A sum of squares for the XYZ model on a tetrahedron

Each site has a spin ½ with Pauli matrices X, Y, Z, and a string is a product of these. Enclose the lowest eigenvalue E₀ of
  (a) H = X₁X₂ + X₁X₃ + X₁X₄ + X₂X₃ + X₂X₄ + X₃X₄ − Y₁Y₂ − Y₁Y₃ − Y₁Y₄ − Y₂Y₃ − Y₂Y₄ − Y₃Y₄ + 2Z₁Z₂ + 2Z₁Z₃ + 2Z₁Z₄ + 2Z₂Z₃ + 2Z₂Z₄ + 2Z₃Z₄
  (b) H = −2X₁X₂ − 2X₁X₃ − 2X₁X₄ − 2X₂X₃ − 2X₂X₄ − 2X₃X₄ − 3Y₁Y₂ − 3Y₁Y₃ − 3Y₁Y₄ − 3Y₂Y₃ − 3Y₂Y₄ − 3Y₃Y₄ + 3Z₁Z₂ + 2Z₁Z₃ + 2Z₁Z₄ + 3Z₂Z₃ + 3Z₂Z₄ + 2Z₃Z₄

(a) Giving each term its own lowest eigenvalue, E₀ ≥ −24. The aim is to write the energy as a constant plus squares A†A, whose means cannot be negative. H is unchanged by the site permutations (1 2 3 4) and (1 2). Average the ground state over the group that these generate, and write ≃ between operators that then have equal means. Then H ≃ 6X₁X₂ − 6Y₁Y₂ + 12Z₁Z₂. In A†A, two strings with real coefficients leave a cross term only if they commute, and a relative factor i reverses that. Take
  A₁ = Y₁ − 9Y₂ + 6Y₄ − 3iZ₁X₂ − 3iX₂Z₃ + 7iZ₂X₄ − 9iX₂Z₄
    A₁†A₁ = 266 − 18Y₁Y₂ + 12Y₁Y₄ + 6X₁X₂ − 234Y₂Y₄ + 54Z₁Z₂ + 54Z₂Z₃ + 234X₂X₄ + 246Z₂Z₄ + 18Z₁Z₃ + 54Z₁Z₄ + 54Z₃Z₄ ≃ 266 − 240Y₁Y₂ + 240X₁X₂ + 480Z₁Z₂
Let W = A₁†A₁, and compare it with the energy term by term:
operator | coefficient in W | in 40H
X₁X₂ | 240 | 240
Y₁Y₂ | −240 | −240
Z₁Z₂ | 480 | 480
1 | 266 | 0
So 40H ≃ W − 266. As ⟨W⟩ ≥ 0, E₀ ≥ −6.65.

For an upper bound, take these blocks side by side (unnormalized, with Z = 1 on ↑):
  −3i|↑↑⟩ + 4|↑↓⟩ + 4|↓↑⟩ + 3i|↓↓⟩ on sites 1 and 3, with ⟨X₁⟩ = ⟨Z₁⟩ = ⟨X₃⟩ = ⟨Z₃⟩ = 0, ⟨Y₁⟩ = ⟨Y₃⟩ = 24/25, ⟨X₁X₃⟩ = 7/25, ⟨Y₁Y₃⟩ = 1, ⟨Z₁Z₃⟩ = −7/25
  −3i|↑↑⟩ + 4|↑↓⟩ + 4|↓↑⟩ + 3i|↓↓⟩ on sites 2 and 4, with ⟨X₂⟩ = ⟨Z₂⟩ = ⟨X₄⟩ = ⟨Z₄⟩ = 0, ⟨Y₂⟩ = ⟨Y₄⟩ = 24/25, ⟨X₂X₄⟩ = 7/25, ⟨Y₂Y₄⟩ = 1, ⟨Z₂Z₄⟩ = −7/25
A term's mean is the product of its parts' means in the blocks. This gives ⟨H⟩ = 7/25 + 7/25 − (24/25)·(24/25) − 1 − (24/25)·(24/25) − (24/25)·(24/25) − 1 − (24/25)·(24/25) + 2·(−7/25) + 2·(−7/25) = −6.2464.

Hence −6.65 ≤ E₀ ≤ −6.2464, a gap of 6.5% of the trial energy's depth below the spectrum's mean (at 0). Numerically (uncertified) E₀ ≈ −6.5830, so the upper bound has 83% of the slack.

(b) Term by term, E₀ ≥ −45. H is unchanged by the site permutations (1 3 4) and (1 3). Average the ground state over the group that these generate, and write ≃ between operators that then have equal means. Then H ≃ −6X₁X₂ − 6X₁X₃ − 9Y₁Y₂ − 9Y₁Y₃ + 9Z₁Z₂ + 6Z₁Z₃. Take
  A₁ = X₁X₂ − 6Y₁Y₂ + 9Y₁Y₃ − 3Y₃Y₄ − 3iY₁X₂Z₃ + 4iZ₁X₂Y₃ + 2iY₁Z₃X₄ − 5iY₁X₂Z₄
    A₁†A₁ = 181 + 12Z₁Z₂ − 6X₁X₂Y₃Y₄ + 6Z₁Z₃ + 8Y₁Y₃ − 4Z₁X₂Z₃X₄ + 10Z₁Z₄ − 108Y₂Y₃ + 36Y₁Y₂Y₃Y₄ + 36Z₂Z₃ + 60Z₂Z₄ − 54Y₁Y₄ + 54X₂X₃ − 72X₁X₂ − 36X₃X₄ − 18Y₁X₂X₃Y₄ − 30Y₁X₂Y₃X₄ − 24X₁X₃ − 12X₂X₄ + 30Z₃Z₄ + 16X₁X₂X₃X₄ ≃ 181 + 108Z₁Z₂ − 54Y₁X₂Y₃X₄ + 46Z₁Z₃ − 46Y₁Y₃ − 4Z₁X₂Z₃X₄ − 108Y₁Y₂ + 36Y₁Y₂Y₃Y₄ − 30X₁X₂ − 60X₁X₃ + 16X₁X₂X₃X₄
  A₂ = 3Y₁X₃ + 10X₁Y₃ − 5X₂Y₃ − 3Y₁X₄ − 11X₁Y₄ + 5X₂Y₄
    A₂² = 289 + 60Z₁Z₃ − 18X₃X₄ + 30Y₁X₂X₃Y₄ − 210X₁X₂ − 270Y₃Y₄ + 210X₁X₂Y₃Y₄ + 30Y₁X₂Y₃X₄ + 66Z₁Z₄ ≃ 289 + 126Z₁Z₃ − 18X₁X₃ + 270Y₁X₂Y₃X₄ − 210X₁X₂ − 270Y₁Y₃
Let W = 5A₁†A₁ + A₂²:
operator | in W | in 60H
X₁X₂ | 5·(−30) − 210 = −360 | −360
X₁X₃ | 5·(−60) − 18 = −318 | −360
Y₁Y₂ | 5·(−108) = −540 | −540
Y₁Y₃ | 5·(−46) − 270 = −500 | −540
Z₁Z₂ | 5·108 = 540 | 540
Z₁Z₃ | 5·46 + 126 = 356 | 360
Y₁X₂Y₃X₄ | 5·(−54) + 270 = 0 | 0
Z₁X₂Z₃X₄ | 5·(−4) = −20 | 0
Y₁Y₂Y₃Y₄ | 5·36 = 180 | 0
X₁X₂X₃X₄ | 5·16 = 80 | 0
1 | 5·181 + 289 = 1194 | 0
So 60H ≃ W − 1194 − 42X₁X₃ − 40Y₁Y₃ + 4Z₁Z₃ + 20Z₁X₂Z₃X₄ − 180Y₁Y₂Y₃Y₄ − 80X₁X₂X₃X₄. As ⟨W⟩ ≥ 0 and no string's mean exceeds 1 in size, E₀ ≥ (−1194 − 42 − 40 − 4 − 20 − 180 − 80)/60 = −26.

For an upper bound, start from the state with Z₁Z₃ = Z₂Z₄ = −1, Y₁Y₃ = Y₂Y₄ = 1. With c = cos θ and s = sin θ, U = exp(iθG/2) has U†PU = cP + i·sPG if P anticommutes with G. Apply U in turn for
  G = X₁Y₂Z₃, c₁ = 3/5, s₁ = −4/5
  G = X₁Z₂Y₄, c₂ = 4/5, s₂ = 3/5
  G = Z₁Y₃X₄, c₃ = 24/25, s₃ = 7/25
Only products of the fixed strings have nonzero means in the starting state, so ⟨X₁X₂⟩ = ⟨X₃X₄⟩ = s₂c₃ + c₁c₂s₃ = 444/625, ⟨X₁X₃⟩ = ⟨X₂X₄⟩ = c₁ = 3/5, ⟨X₁X₄⟩ = ⟨X₂X₃⟩ = c₁s₂c₃ + c₂s₃ = 356/625, ⟨Y₁Y₂⟩ = ⟨Y₃Y₄⟩ = −s₁c₃ = 96/125, ⟨Y₁Y₃⟩ = ⟨Y₂Y₄⟩ = c₂c₃ − c₁s₂s₃ = 417/625, ⟨Y₁Y₄⟩ = ⟨Y₂Y₃⟩ = −s₁c₂ = 16/25, ⟨Z₁Z₂⟩ = ⟨Z₃Z₄⟩ = s₁s₂ = −12/25, ⟨Z₁Z₃⟩ = ⟨Z₂Z₄⟩ = −c₁c₂c₃ + s₂s₃ = −183/625, ⟨Z₁Z₄⟩ = ⟨Z₂Z₃⟩ = s₁s₃ = −28/125. This gives ⟨H⟩ = −2·(444/625) − 2·(3/5) − 2·(356/625) − 2·(356/625) − 2·(3/5) − 2·(444/625) − 3·(96/125) − 3·(417/625) − 3·(16/25) − 3·(16/25) − 3·(417/625) − 3·(96/125) + 3·(−12/25) + 2·(−183/625) + 2·(−28/125) + 3·(−28/125) + 3·(−183/625) + 2·(−12/25) = −24.9552.

Hence −26 ≤ E₀ ≤ −24.9552, a gap of 4.2% of the trial energy's depth below the spectrum's mean (at 0). Numerically E₀ ≈ −25.2978, so the lower bound has 67% of the slack. Of the unrounded lower bound's slack in the ground state, in shares rounded to add up, the squares in turn hold 11%, 5%, and the leftover terms 84%.